Lowest level of a quantum-well structure with 200 meV barriers

In this cross-section the outer rectangles reach to infinity. The inner columns are 3, 5 and 3 nm wide, and the inner rows, from the top, 5 and 5 nm high.

  1    2    3    4    5
  6   [7]  [8]  [9]  10
 11   12  [13] [14] [15]
 16   17   18  [19]  20

Brackets mark the well material, with V = 0 and effective mass m = 0.2. Elsewhere V = 200 meV and m = 0.22. Bound the lowest level E of −∇·c∇ + V in the plane, where c = (38.1/m) meV·nm², and its binding energy below the continuum of the quantum wells. Then bound the probabilities of some well-occupied rectangles.

Bounds, including those on the binding energy and probabilities, are rounded outwards (lower ones down, upper ones up). Gaps, binding energies and the probabilities' ranges come from the printed bounds.

In meV and nm, c = 190.5 in the well and 173.2 outside. Motion along any one column or row costs at least that line's one-dimensional lowest level ε.

line | well widths | ε ≥
column 1, 6, 11, 16 | no well | 200
column 2, 7, 12, 17 | 5 nm | 37.2
column 3, 8, 13, 18 | 10 nm | 12.9
column 4, 9, 14, 19 | unbounded | 0
column 5, 10, 15, 20 | 5 nm | 37.2
row 1, 2, 3, 4, 5 | no well | 200
row 6, 7, 8, 9, 10 | 11 nm | 11
row 11, 12, 13, 14, 15 | unbounded | 0
row 16, 17, 18, 19, 20 | 3 nm | 70.4

The outermost lines put the continuum's edge between 37.2615 and 37.2616. With ε as the potential along the other axis, and the smaller c throughout, the adiabatic bound is E ≥ 17.9 by columns and 15.0 by rows. Hard walls around an 8×10 nm rectangle give E ≤ 190.5×41π²/1600 ≤ 48.2, too high to show binding.

Hersch's method gives each shared border its own number p, and adds p∫ψ² over that border to the energy on one side and −p∫ψ² on the other, which changes nothing in total. Each rectangle then separates into intervals with these Robin coefficients at their ends (c∂ψ/∂n + pψ = 0), and E is at least the lowest rectangle's level. The table gives each interval's two coefficients and its ground state, with rounded constants and coordinates measured within the rectangle, and adds up the exact levels, each rounded down.

rectangle | x ends: ground state | y ends: ground state | level ≥
1 | (open, −126): exp(0.728x) | (−120, open): exp(−0.693y) | 200 − 91.7 − 83.2 = 25.1
2 | (126, −30): sin(0.194x + 0.26) | (−176, open): exp(−1.02y) | 200 + 6.4 − 178.9 = 27.5
3 | (30, 18): cos(0.221x − 0.66) | (−178, open): exp(−1.03y) | 200 + 8.4 − 183.0 = 25.4
4 | (−18, 166): sin(0.312(3−x) + 0.31) | (−182, open): exp(−1.05y) | 200 + 16.8 − 191.3 = 25.5
5 | (−166, open): exp(−0.959x) | (−54, open): exp(−0.312y) | 200 − 159.2 − 16.9 = 23.9
6 | (open, −188): exp(1.09x) | (124, 120): sin(0.415y + 0.53) | 200 − 204.1 + 29.8 = 25.7
7 | (188, −54): sinh(0.164x + 0.17) | (82, 176): sin(0.398(5−y) + 0.41) | −5.1 + 30.1 = 25.0
8 | (54, 14): cos(0.236x − 0.88) | (2, 178): sin(0.266(5−y) + 0.28) | 10.5 + 13.5 = 24.0
9 | (−14, 128): sin(0.303(3−x) + 0.42) | (−18, 182): sin(0.180(5−y) + 0.19) | 17.4 + 6.1 = 23.5
10 | (−128, open): exp(−0.739x) | (−118, 54): cosh(0.682(5−y) + 0.49) | 200 − 94.7 − 80.6 = 24.7
11 | (open, −122): exp(0.704x) | (46, −124): cosh(0.717y + 0.39) | 200 − 86.0 − 89.0 = 25.0
12 | (122, −154): cosh(0.890x + 1.1) | (134, −82): sinh(0.471y + 0.71) | 200 − 137.3 − 38.5 = 24.2
13 | (154, 0): cos(0.253(5−x)) | (148, −2): sin(0.245y + 0.30) | 12.2 + 11.3 = 23.5
14 | (0, 40): cos(0.240x) | (70, 18): cos(0.260y − 0.95) | 10.9 + 12.9 = 23.8
15 | (−40, open): exp(−0.210x) | (144, 118): sin(0.411y + 0.50) | −8.4 + 32.2 = 23.8
16 | (open, −168): exp(0.970x) | (open, −46): exp(0.266y) | 200 − 163.0 − 12.3 = 24.7
17 | (168, −112): sinh(0.641x + 0.79) | (open, −134): exp(0.774y) | 200 − 71.2 − 103.7 = 25.1
18 | (112, −92): sinh(0.531x + 1.2) | (open, −148): exp(0.855y) | 200 − 48.8 − 126.5 = 24.7
19 | (92, 98): cos(0.514x − 0.75) | (open, −70): exp(0.367y) | 50.2 − 25.8 = 24.4
20 | (−98, open): exp(−0.566x) | (open, −144): exp(0.831y) | 200 − 55.5 − 119.8 = 24.7

Hence E ≥ 23.5, set by rectangles 9 and 13. Subdividing tightens this. Each row below uses the optimal p on its grid for the lower bound, and Rayleigh–Ritz with piecewise biquadratic functions for the upper one. Those end in exponential tails.

parts per inner side | per open side | numbers p | lower | upper | gap/binding | time
1 | 1 | 31 | 23.93 | 26.16 | 18% | 7 ms
2 | 2 | 142 | 24.53 | 25.00 | 3.8% | 20 ms
4 | 4 | 604 | 24.78 | 24.92 | 1.1% | 60 ms
8 | 8 | 2488 | 24.868 | 24.901 | 0.27% | 0.4 s
16 | 17 | 10676 | 24.8914 | 24.8994 | 0.065% | 3.1 s

It binds by 12.3621 to 12.3702 meV (the table divides by the first), where the adiabatic bound allows 19.4 and the certificate 13.8.

Add a potential ±v where the ground state has probability P. As a trial state it gives E(±v) ≤ E ± vP, so with E ≤ 24.8994, Hersch's lower bounds on E(+v) and E(−v) confine P.

place | v | E(+v) ≥ | E(−v) ≥ | proved range of P | best trial state
13 | 2 | 25.3867 | 24.3284 | 24.3% to 28.6% | 26.5%
8 | 2 | 25.3720 | 24.3328 | 23.6% to 28.4% | 26.0%
14 | 2 | 25.2691 | 24.4507 | 18.4% to 22.5% | 20.5%
9 | 5 | 25.4020 | 24.2834 | 10.0% to 12.4% | 11.2%
the barrier | 5 | 25.0032 | 24.7297 | 2.0% to 3.4% | 2.7%